Inner projections for two electrons on a sphere

Two electrons on the surface of a sphere in ℝ³ have H = −½(∇₁² + ∇₂²) + V, with V = 5/r along the chord r, for unit radius. For a radius of 5 bohr the energy is E/25 hartree. E is the third level of symmetry ³P°, whose states are functions of r times z₁ − z₂.

Bounds are rounded outwards (lower ones down, upper ones up). Gaps come from the printed numbers.

Write the state as f(r) times the free state with orbital momenta 0 and 1. On f, H = 1 + K + V, and means ⟨…⟩ have the weight r³ on [0, 2]. Here Krᵏ = ¼k(k + 4) rᵏ − k(k + 2) rᵏ⁻², so Kr = −3/r + (5/4)r, Kr² = −8 + 3r² and Kr³ = −15r + (21/4)r³. Its levels are 0, 3, 8, 15, 24, … ⟨Krᵏ⟩ = 0 and ⟨r⟩ = 8/5 give ⟨r⁻¹⟩ = 2/3, ⟨r²⟩ = 8/3, ⟨r³⟩ = 32/7, ⟨r⁴⟩ = 8, ⟨r⁵⟩ = 128/9, ⟨r⁶⟩ = 128/5, ⟨r⁷⟩ = 512/11, ⟨r⁸⟩ = 256/3 and ⟨r⁹⟩ = 2048/13.

Schwarz's inequality gives V ≥ |g⟩⟨g|/⟨g²/V⟩ for any g. Choosing g = (K − ε)f makes this weaker repulsion solvable: it lifts as many of K's levels above ε as the quadratic form G = ⟨fg⟩ + ⟨g²/V⟩ has negative directions. Try f = 1 − r² + (5/24)r⁴, with Kf = 8 − 8r² + (5/3)r⁴ and 1/V = r/5:
⟨f²⟩ = ⟨1 − 2r² + (17/12)r⁴ − (5/12)r⁶ + (25/576)r⁸⟩ = 1 − 16/3 + 34/3 − 32/3 + 100/27 = 1/27
⟨rf²⟩ = ⟨r − 2r³ + (17/12)r⁵ − (5/12)r⁷ + (25/576)r⁹⟩ = 8/5 − 64/7 + 544/27 − 640/33 + 800/117 = 6616/135135.
So G = (6616/675675)(ε − 8)² − (1/27)(ε − 8), negative from 8.000 to 11.782. Hence E − 1 ≥ 11.782.

At ε = 12.49, one of three levels must be lifted:
f = 1 + 4.942r − 7.903r² + 2.667r³
g = −14.826/r + 50.734 − 95.55308r + 74.99947r² − 19.30908r³
⟨fg⟩ ≈ −0.904967
⟨g²/V⟩ ≈ 0.904486.
G ≈ −0.000481 < 0, so E − 1 ≥ 12.49. Bazley's projection on 3, 4, 8, 16 and 32 of K's eigenfunctions gives 12.470, 12.683, 12.7504, 12.75714 and 12.75796.

Building f from the first n of 1, r, r², …, with Rayleigh–Ritz in the same, encloses E − 1. Gaps are relative to V's shift of this level, about 4.76.
n | lower | upper | gap | time
6 | 12.758060 | 12.758086 | 0.00055% | 20 ms
8 | 12.75808127939 | 12.75808127954 | 3.2×10⁻⁹% | 30 ms
So 13.75808127939 ≤ E ≤ 13.75808127954.